Moment hierarchy for the spin-1/2 Heisenberg model on the ruby lattice, J = (0.3, 1)

Spins 1/2 sit on the infinite ruby lattice (3.4.6.4). Its 2D cell has six sites (A1 to A6), and A4(0,1) is A4 shifted by (0,1) cells. Each cell's twelve bonds form two symmetry classes:
class 1, J₁ = 0.3: A1–A3, A1–A6, A2–A4, A2–A5, A3–A6, A4–A5 (making triangles)
class 2, J₂ = 1: A1–A2, A1–A4(0,1), A2–A3(−1,0), A3–A5(0,1), A4–A6(−1,0), A5–A6 (making hexagons)
H = Σ J Sᵢ·Sⱼ counts each bond once, with ħ = 1. Bound the ground-state energy per site, e.

Bounds and proved ranges are rounded outwards (lower ends down, upper ends up), and a tiny safety margin can shift even round values. Gaps and percentages come from the printed numbers.

Let c₁, c₂ be the means of ⟨S·S⟩ over each class. Then e = 0.3 c₁ + c₂. Squares give a first bound. Their four-spin terms cancel by S×S = iS, and an unbonded pair is given its extreme S·S.
Let S be A1's spin, and L₁ the sum over A3, A6 and L₂ the sum over A2, A4(0,1). For U = −2.13 S − 0.12 L₁ − 0.5 L₂ + iS×(0.24 L₁ + L₂) and V = 1.07 + S·(0.24 L₁ + L₂),
  0 ≤ U†·U + V² = 4.547575 + 1.932 S·L₁ + 6.53 S·L₂ + 0.0576 L₁² + 0.48 L₁·L₂ + L₂².
On average S·L₁ = 2c₁, S·L₂ = 2c₂, L₁² = 1.5 + 2c₁, L₁·L₂ ≤ 1 and L₂² ≤ 2, so 3.9792 c₁ + 13.06 c₂ ≥ −7.113975.
Multiplying by 0.07657 gives e ≥ −0.54472 + R, with the remainder R = −0.00469 c₁ − 0.000005 c₂ (rounded away from zero). Since c₁ ≤ 1/4 and c₂ ≤ 1/4, R ≥ −0.00118. So e ≥ −0.5459.

Any state bounds e from above. These repeat a unit along the given cell vectors, perhaps with commuting or disjoint gates on top, so that interval arithmetic can evaluate them on the infinite lattice.
optimized unit | repeated by | e ≤
18 unentangled spins | (1,1) (1,−2) | −0.2875 + 10⁻⁶
18 spins with 36 commuting gates exp(−iθSᶻSᶻ), one a bond, in local axes | (1,1) (1,−2) | −0.4281
one 12-site cluster | (1,0) (1,−2) | −0.4692
one 12-site cluster joined by four 3-site gates | (1,0) (1,−2) | −0.4692

The matrix ⟨P†Q⟩ over any list of operators is positive semidefinite in every state. A ground state averaged over symmetries keeps its energy, so entries can be equated under translations and 12 point operations, and many vanish or coincide by spin symmetries and time reversal. Optimizing over the remaining entries, or moments, is a semidefinite program, whose dual certificate is verified in interval arithmetic. The list is centred on A1, with 1 included, and reach is the sum of an operator's sites' distances from the centre, in bonds. For example, with A1, A3, A2 as sites 0 to 2, the matrix's real part, summed over components, includes
P \ Q | S₀ | S₁ | S₂ | iS₀×S₁ | iS₀×S₂
S₀ | 3/4 | c₁ | c₂ | −c₁ | −c₂
S₁ | c₁ | 3/4 | ⟨S₁·S₂⟩ | c₁ | 0
S₂ | c₂ | ⟨S₁·S₂⟩ | 3/4 | 0 | c₂
iS₀×S₁ | −c₁ | c₁ | 0 | 3/8 − (1/2)c₁ | (1/2)⟨S₁·S₂⟩
iS₀×S₂ | −c₂ | 0 | c₂ | (1/2)⟨S₁·S₂⟩ | 3/8 − (1/2)c₂

rung | operators added (how many) | moments | e ≥ | relative gap to −0.4692 | uncertified c₁, c₂ | seconds
1 | Sᵢ to reach 1 (5) | 5 | −0.8626 | 84% | −0.38, −0.75 | <0.1
2 | Sᵢ to reach 5 (61) | 73 | −0.8626 | 84% | −0.38, −0.75 | <0.1
3 | Sᵢ·Sⱼ on bonds to reach 6 (38) | 147 | −0.6341 | 35% | −0.24, −0.56 | <0.1
4 | Sᵢ×Sⱼ on bonds to reach 8 (67) | 418 | −0.4975 | 6.0% | −0.13, −0.46 | 0.2
5 | rank-2 SᵢSⱼ on bonds to reach 6 (38) | 418 | −0.4975 | 6.0% | −0.13, −0.46 | 0.2
6 | products of spins two steps apart to reach 3 (57) | 936 | −0.4923 | 4.9% | −0.12, −0.46 | 0.7
7 | three-spin products to reach 3 (64) | 1394 | −0.4846 | 3.3% | −0.10, −0.45 | 2
8 | Sᵢ to reach 6 (85); Sᵢ·Sⱼ on bonds to reach 12 (148); Sᵢ×Sⱼ on bonds to reach 12 (148); rank-2 SᵢSⱼ on bonds to reach 12 (148); products of spins two steps apart to reach 8 (453); three-spin products to reach 5 (136) | 6773 | −0.4826 | 2.9% | −0.09, −0.45 | 120
Rank 2 is the symmetric traceless part of the tensor product, and pairs two steps apart get all three products. Three-spin products live on connected triples, as Sᵢ(Sⱼ·Sₖ) and Sᵢ·(Sⱼ×Sₖ). The levels of a two-arm star require 2c₂ ≥ −1, but rungs 1, 2 and 3 have −1.50, −1.50 and −1.12. Rung 4 has −0.92.

Starting from rung 7's −0.4846, each group of operators is either dropped or extended by one shell, and the extensions' gains were used to choose rung 8:
operators | e ≥ if dropped | next reach (how many) | moments | e ≥ if extended
Sᵢ | −0.4875 | 6 (85) | 1643 | −0.4846
Sᵢ·Sⱼ on bonds | −0.4847 | 7 (62) | 1499 | −0.4845
Sᵢ×Sⱼ on bonds | −0.4893 | 9 (97) | 1668 | −0.4843
rank-2 SᵢSⱼ on bonds | −0.4846 | 7 (62) | 1499 | −0.4846
products of spins two steps apart | −0.4851 | 4 (126) | 1893 | −0.4837
three-spin products | −0.4923 | 4 (88) | 1635 | −0.4846
Dropping three-spin products costs most, 0.0077 or 50% of that rung's gap. Of the extensions that were run, that of products of spins two steps apart gains most, 0.0009 or 5.8% of that rung's gap. Adding Sᵢ·Sⱼ on bonds gained 0.2285 at first, but only 0.0001 of that is lost by dropping them now.

Rung 8 raises the −0.5459 worked out above to −0.4826, with a separate certificate that isn't printed. So −0.4826 ≤ e ≤ −0.4692, which is 0.1817 to 0.1951 below the unentangled state's −0.2875. Diagonalizing 18 sites with periods (1,1) (1,−2) gives an uncertified −0.4832, which the lower bound rules out for the infinite lattice. Minimizing and maximizing a mean under rung 7 and e ≤ −0.4692 bounds it too.
symmetry-averaged mean | rung 8, uncertified | best trial state | proved range
c₁ | −0.094 | −0.014 | −0.174 to −0.007
c₂ | −0.454 | −0.465 | −0.468 to −0.417
S·S on A1–A5 (2 steps) | 0.078 | not run | −0.002 to 0.138
S·S on A1–A4 (2 steps) | 0.063 | not run | −0.019 to 0.116
S·S on A1–A5(1,0) (3 steps) | −0.117 | not run | −0.261 to 0.189
S·S on A1–A5(−1,1) (3 steps) | −0.220 | not run | −0.322 to −0.109
S·S on A1–A2(1,−1) (4 steps) | 0.058 | not run | not run

At other values of J₁, rung 7 and a state with commuting gates, its repeating unit and angles chosen afresh for each row, give these bounds, beside the rung's uncertified means:
J₁ | e ≥ | e ≤ | relative gap | c₁ | c₂ | S·S on A1–A5
−0.3 | −0.4886 | −0.4480 | 9.1% | 0.13 | −0.45 | −0.14
−0.1 | −0.4697 | −0.4180 | 12% | 0.05 | −0.46 | −0.05
0.1 | −0.4694 | −0.4114 | 14% | −0.04 | −0.47 | 0.04
0.5 | −0.5090 | −0.4484 | 14% | −0.14 | −0.44 | 0.11
0.7 | −0.5391 | −0.4724 | 14% | −0.16 | −0.43 | 0.11
1.1 | −0.6110 | −0.5306 | 15% | −0.19 | −0.40 | 0.12